A one-dimensional cluster A₂BC with contact forces

The real line holds two bosons A of mass 1, one particle B of mass 2 and one particle C of mass 2. H = Σpᵢ²/2mᵢ + Σgᵢⱼδ(xᵢ − xⱼ) over six pairs (ħ = 1), where g(AA) = −4, g(AB) = 1, g(AC) = −2 and g(BC) = −2. Is A₂BC stable, and where is the bottom E of its spectrum?

Decimal bounds, including those on the margin of stability, are rounded outwards (lower ones down, upper ones up). Percentages come from the printed bounds.

A pair of reduced mass μ has the cusp exp(−κ|x|), with κ = −μg: κ(AA) = 4 × 1/2 = 2, κ(AB) = −1 × 2/3 = −2/3, κ(AC) = 2 × 2/3 = 4/3 and κ(BC) = 2 × 1 = 2. So A₂ is bound at −½ × 2 × 4 = −4, AC is bound at −½ × 4/3 × 2 = −4/3 and BC is bound at −½ × 2 × 2 = −2.

Hall–Post: the internal kinetic energy is the sum of the pairs' relative ones with weights (mᵢ + mⱼ)/6, and each weight divides that pair's energy. Dropping the AB repulsion leaves E ≥ −4/(1/3) − 2 × (4/3)/(1/2) − 2/(2/3) = −61/3 ≥ −20.3334.

Barta: E is at least the least Hψ/ψ of any positive ψ. The product ψ of the six cusps cancels every δ, and decays in each gap at the rate a = Σκ of the pairs spanning it. With vᵢ = −∂ᵢ ln ψ/mᵢ, the six orderings up to reflection have
ordering | a | v | Hψ/ψ = −Σ½mv² | probability
AABC | 8/3, 4/3, 14/3 | −8/3, 4/3, −5/3, 7/3 | −32/9 − 8/9 − 25/9 − 49/9 = −38/3 | 14/167
AACB | 8/3, 4/3, 2/3 | −8/3, 4/3, 1/3, 1/3 | −32/9 − 8/9 − 1/9 − 1/9 = −14/3 | 98/167
ABAC | 8/3, 14/3, 14/3 | −8/3, −1, 0, 7/3 | −32/9 − 1 − 49/9 = −10 | 4/167
ABCA | 8/3, 14/3, 8/3 | −8/3, −1, 1, 8/3 | −32/9 − 1 − 1 − 32/9 = −82/9 | 7/167
ACAB | 8/3, 14/3, 2/3 | −8/3, −1, 4, 1/3 | −32/9 − 1 − 8 − 1/9 = −38/3 | 28/167
BAAC | 2/3, 14/3, 14/3 | −1/3, −4, 0, 7/3 | −1/9 − 8 − 49/9 = −122/9 | 16/167
The least value, in BAAC, proves E ≥ −122/9 ≥ −13.5556. The probabilities go as 1/Πa, and averaging gives E ≤ −1310/167 ≤ −7.8443.

The v need not be a gradient. Squaring ∂ᵢ + mᵢvᵢ proves E ≥ −max Σ½mv² whenever the separation speeds of two neighbours, before and after their exchange, add up to at least −2g: 8 for AA, −2 for AB, 4 for AC and 4 for BC. The optimum rounds to this, with v reversed and negated in mirror images.
ordering | v | Σ½mv²
AABC | −2.12, 1.88, −1.61, 1.72 | 9.5649
AACB | −3.89, 0.11, 0.61, 1.28 | 9.5826
ABAC | −2.66, −1.07, 0.42, 2.19 | 9.567
ABCA | −2.38, −1.17, 0.83, 3.06 | 9.5718
ACAB | −2.9, −0.24, 3.26, 0.05 | 9.5789
BAAC | −0.05, −3.64, 0.36, 1.7 | 9.5821
In ACAB, for instance, AC has 2.66 + 1.34 = 4 with CAAB, CA has 3.5 + 0.5 = 4 with AACB and AB has −3.21 + 1.21 = −2 with ACBA. Hence E ≥ −9.5826.

For an upper bound, let the rate in a gap depend freely on the two groups that it separates: a = 3.1 for A–ABC, 1.1 for B–A₂C, 4.1 for C–A₂B, 2.5 for A₂–BC and 4.4 for AB–AC.
ordering | probability, rounded to sum to 1 | v | Σ½mv² | contacts Σga
AABC | 0.1024 | −3.1, 0.6, −0.8, 2.05 | 9.828 | −12.4 + 2.5 − 8.2 = −18.1
AACB | 0.3817 | −3.1, 0.6, 0.7, 0.55 | 5.778 | −12.4 − 5 − 2.2 = −19.6
ABAC | 0.0582 | −3.1, −0.65, 0.3, 2.05 | 9.475 | 3.1 + 4.4 − 8.2 = −0.7
ABCA | 0.0769 | −3.1, −0.65, 0.65, 3.1 | 10.46 | 3.1 − 8.8 − 6.2 = −11.9
ACAB | 0.2168 | −3.1, −0.65, 3.3, 0.55 | 10.98 | −6.2 − 8.8 + 1.1 = −13.9
BAAC | 0.1640 | −0.55, −3.3, 0.3, 2.05 | 9.995 | 1.1 − 17.6 − 8.2 = −24.7
The unrounded entries give E ≤ −8.7685, and sums of 3, 8 and 24 such functions, with identical particles told apart and then symmetrized, give −8.8689, −8.9670 and −8.9972 (1.5 s).

Against E ≤ −8.9972, relative gaps are 126% for Hall–Post, 51% for Barta and 6.5% for the unrounded v, whose bound is −9.5778 (20 ms). Dropping the AB repulsion lowers that to −10.976. Uncertified, the optimum's multipliers (and the trial state) give probability 0.256 (0.331) to AACB, 0.287 (0.229) to ACAB and 0.245 (0.198) to BAAC, the trial state's three likeliest orderings, while ⟨δ⟩ is 2.32 (2.26) for AA, 0.10 (0.58) for AB, 1.84 (1.89) for AC and 1.37 (1.26) for BC.

The same bound on the fragments gives thresholds of at least −8.6688 for B + A₂C, −6 for A₂ + BC, at least −4.0001 for C + A₂B, at least −2.8948 for A + ABC and −4/3 for AB + AC. So A₂BC is stable, by at least 0.3284, or about 3.7% of |E|.